Free energy of the Ising antiferromagnet on the stacked kagome lattice with two types of bond

The infinite stacked kagome lattice has sites A, B and C in each cell (x,y,z). With a bare letter meaning cell 0, the bonds of type 1 are the translates of A–A(0,0,1), A–B, A–B(−1,0,0), A–C, A–C(0,−1,0), B–B(0,0,1), B–C and B–C(1,−1,0); those of type 2 are the translates of C–C(0,0,1). Each site has a spin + or −, and δᵢⱼ is 1 for equal spins and 0 otherwise. The Boltzmann weight has a factor (3/4)^δᵢⱼ for each bond of type 1 and (4/5)^δᵢⱼ for each bond of type 2. Up to a shift of the energy's zero, that is H = −ΣJσᵢσⱼ with βJ₁ = −0.144 and βJ₂ = −0.112. Z sums these weights on a box of N sites with free boundaries. Bound p = lim (ln Z)/N, which is −βf per site.

Bounds are rounded outwards (lower ones down, upper ones up). Gaps and percentages come from the printed numbers.

The best product state found is uniform. By Gibbs–Bogoliubov, p is at least any state's entropy plus its mean log weight, here ln 2 + (4/3) ln(3/4) + (1/6) ln(4/5), so p ≥ 0.2723.

Order the sites by z, then y, then x, then letter, and write the weight as a product of one factor W per site, which depends on that site and on a few earlier ones, its shield. Summing over the last site turns its W into a number R(shield), and so on backwards, so each site multiplies Z by between min R and max R. Moving a positive factor from some sites in one W to their translates in another leaves p unchanged, and can make R more even. Each site is numbered 0, and its shield 1, 2, … is the first k of its list.
A: B(−1,0,0), C(0,−1,0), A(0,0,−1), C(1,−1,0), B(0,0,−1), C(0,0,−1), A(0,1,−1), B(−1,1,−1), A(1,0,−1), C(−1,0,0), B(0,1,−1), C(2,−1,0)
B: A, C(1,−1,0), B(0,0,−1), A(1,0,−1), C(0,0,−1), C(2,−1,0), A(0,1,−1), B(−1,1,−1), B(1,0,−1), C(1,0,−1), B(0,1,−1), C(−1,0,0)
C: B, A, C(0,0,−1), A(0,1,−1), B(−1,1,−1), C(−1,0,0), B(0,1,−1), A(−1,1,−1), C(0,1,−1), C(−1,1,−1), B(−1,2,−1), A(−1,2,−1)
Shield states are listed up to reversing all spins.

With nothing moved, only the sites that interact with site 0 matter.
A: W = (3/4)^(δ₀₁ + δ₀₂ + δ₀₃), so R(+++) = 27/64 + 1 = 91/64, R(++−) = R(+−+) = R(+−−) = 9/16 + 3/4 = 21/16.
B: W = (3/4)^(δ₀₁ + δ₀₂ + δ₀₃), so R(+++) = 27/64 + 1 = 91/64, R(++−) = R(+−+) = R(+−−) = 9/16 + 3/4 = 21/16.
C: W = (3/4)^(δ₀₁ + δ₀₂) · (4/5)^δ₀₃, so R(+++) = 9/20 + 1 = 29/20, R(++−) = 9/16 + 4/5 = 109/80, R(+−+) = R(+−−) = 3/5 + 3/4 = 27/20.
Hence 21/16 × 21/16 × 27/20 ≤ e^(3p) ≤ 91/64 × 91/64 × 29/20, and 0.281 ≤ p ≤ 0.359.

At k = 4, move factors from 1,2 of A to 0,2 of B; 1,3 of A to 0,4 of B; 2,3 of A to 0,4 of C and 1,2 of C to 0,1 of B.
A: W = (3/4)^(δ₀₁ + δ₀₂ + δ₀₃) · (23/24)^(δ₁₂ + δ₁₃ + δ₂₃), so R(++++) = R(+++−) = 0.371 + 0.880 = 1.251, and otherwise R = 1.258.
B: W = (3/4)^(δ₀₁ + δ₀₂ + δ₀₃) · (24/23)^(δ₀₂ + δ₀₄) · (13/12)^δ₀₁, so R(++++) = 1.498, R(+++−) = 0.477 + 1.043 = 1.520, R(++−+) = 0.664 + 0.750 = 1.414, R(++−−) = R(+−++) = 1.418, R(+−+−) = 1.426, R(+−−+) = 1.435, R(+−−−) = 1.425.
C: W = (3/4)^(δ₀₁ + δ₀₂) · (4/5)^δ₀₃ · (24/23)^δ₀₄ · (12/13)^δ₁₂, so R(++++) = 0.4334 + 0.9231 ≈ 1.357, R(+++−) = 0.4154 + 0.9632 ≈ 1.379, R(++−+) = 0.542 + 0.738 = 1.280, R(++−−) = 0.519 + 0.771 = 1.290, R(+−++) = R(+−−−) = 0.626 + 0.750 = 1.376, R(+−+−) = R(+−−+) = 0.600 + 0.783 = 1.383.
Hence, rounding outwards, 1.251 × 1.413 × 1.280 ≤ e^(3p) ≤ 1.258 × 1.521 × 1.383, and 0.272 ≤ p ≤ 0.325.

At k = 5, move factors from 1,2 of A to 0,2 of B; 1,3 of A to 0,4 of B; 2,3 of A to 0,4 of C; 1,3 of B to 0,5 of A; 2,3 of B to 0,5 of C; 1,2 of C to 0,1 of B and 1,3 of C to 0,5 of B.
A: W = (3/4)^(δ₀₁ + δ₀₂ + δ₀₃) · (20/21)^δ₁₂ · (25/26)^(δ₁₃ + δ₂₃) · (25/24)^δ₀₅, so R(+++++) = R(+++−+) = 0.38695 + 0.88053 ≈ 1.267, R(++++−) = R(+++−−) = 0.3715 + 0.9172 ≈ 1.289, R(++−++) = R(++−−+) = 0.558 + 0.714 = 1.272, R(++−+−) = R(++−−−) = 0.536 + 0.744 = 1.280, R(+−++−) = R(+−+−−) = R(+−−++) = R(+−−−+) = 0.541 + 0.751 = 1.292, and otherwise R = 1.285.
B: W = (3/4)^(δ₀₁ + δ₀₂ + δ₀₃) · (21/20)^δ₀₂ · (26/25)^(δ₀₄ + δ₀₅) · (24/25)^(δ₁₃ + δ₂₃) · (22/21)^δ₀₁, so R(+++++) = 1.384, R(++++−) = R(+++−+) = 1.403, R(+++−−) = 1.424, R(++−++) = 1.419, R(++−+−) = R(++−−+) = 1.424, R(++−−−) = 0.619 + 0.811 = 1.430, R(+−+++) = 1.368, R(+−++−) = R(+−+−+) = 1.375, R(+−+−−) = 1.383, R(+−−++) = 1.383, R(+−−+−) = R(+−−−+) = 1.374, R(+−−−−) = 0.7543 + 0.6133 ≈ 1.368.
C: W = (3/4)^(δ₀₁ + δ₀₂) · (4/5)^δ₀₃ · (26/25)^(δ₀₄ − δ₁₃) · (25/24)^δ₀₅ · (21/22)^δ₁₂, so R(+++++) = 1.365, R(++++−) = 1.386, R(+++−+) = 1.385, R(+++−−) = 1.407, R(++−++) = 0.5817 + 0.7636 ≈ 1.345, R(++−+−) = 1.354, R(++−−+) = 1.353, R(++−−−) = 1.364, R(+−+++) = 1.346, R(+−++−) = 1.351, R(+−+−+) = 1.351, R(+−+−−) = 1.358, R(+−−++) = 0.813 + 0.600 = 1.413, R(+−−+−) = 1.405, R(+−−−+) = 1.405, R(+−−−−) = 1.400.
Hence, rounding outwards, 1.267 × 1.367 × 1.345 ≤ e^(3p) ≤ 1.293 × 1.430 × 1.413, and 0.281 ≤ p ≤ 0.321.

Next, arbitrary moved factors are optimized for each side separately, the lower one by a local search. The upper bound is then the Markov entropy decomposition, which replaces the entropy per site by that of a site given its shield. Gaps are relative to Δ = p − 0.2724, the gain over uniformly random states, which is 0.0281 at the midpoint of the best bounds.
k | shield states | p ≥ | p ≤ | gap/Δ | time
3 | 12 | 0.282 | 0.324 | 149% | 0.09 s
4 | 24 | 0.287 | 0.314 | 96% | 0.08 s
5 | 48 | 0.293 | 0.307 | 50% | 0.07 s
6 | 96 | 0.2962 | 0.3044 | 29% | 0.1 s
8 | 384 | 0.2977 | 0.3029 | 19% | 0.2 s
10 | 1,536 | 0.2995 | 0.3014 | 6.8% | 0.5 s
12 | 6,144 | 0.2996 | 0.3014 | 6.4% | 4 s

The Bethe approximation, 0.3019, lies 1.8% of Δ above the best upper bound. At k = 8, the upper bound is 0.359 with nothing moved, no better with one-site factors and 0.3029 with pairs, as with all factors.

The local distribution that attains the k = 12 upper bound has, uncertified, ⟨δᵢⱼ⟩ = 0.431 on type 1 and ⟨δᵢⱼ⟩ = 0.437 on type 2, against 0.500 and 0.500 in the product state. With the weight (4/5)^(δᵢⱼ) changed to w^(δᵢⱼ), the bounds on p are these.
w | product state ≥ | k = 8 ≥ | k = 8 ≤
1/2 | 0.194 | 0.2354 | 0.2444
2/3 | 0.241 | 0.2715 | 0.2781
3/4 | 0.261 | 0.2881 | 0.2937
4/5 | 0.272 | 0.2977 | 0.3029
5/6 | 0.279 | 0.3039 | 0.3088
7/8 | 0.287 | 0.3114 | 0.3162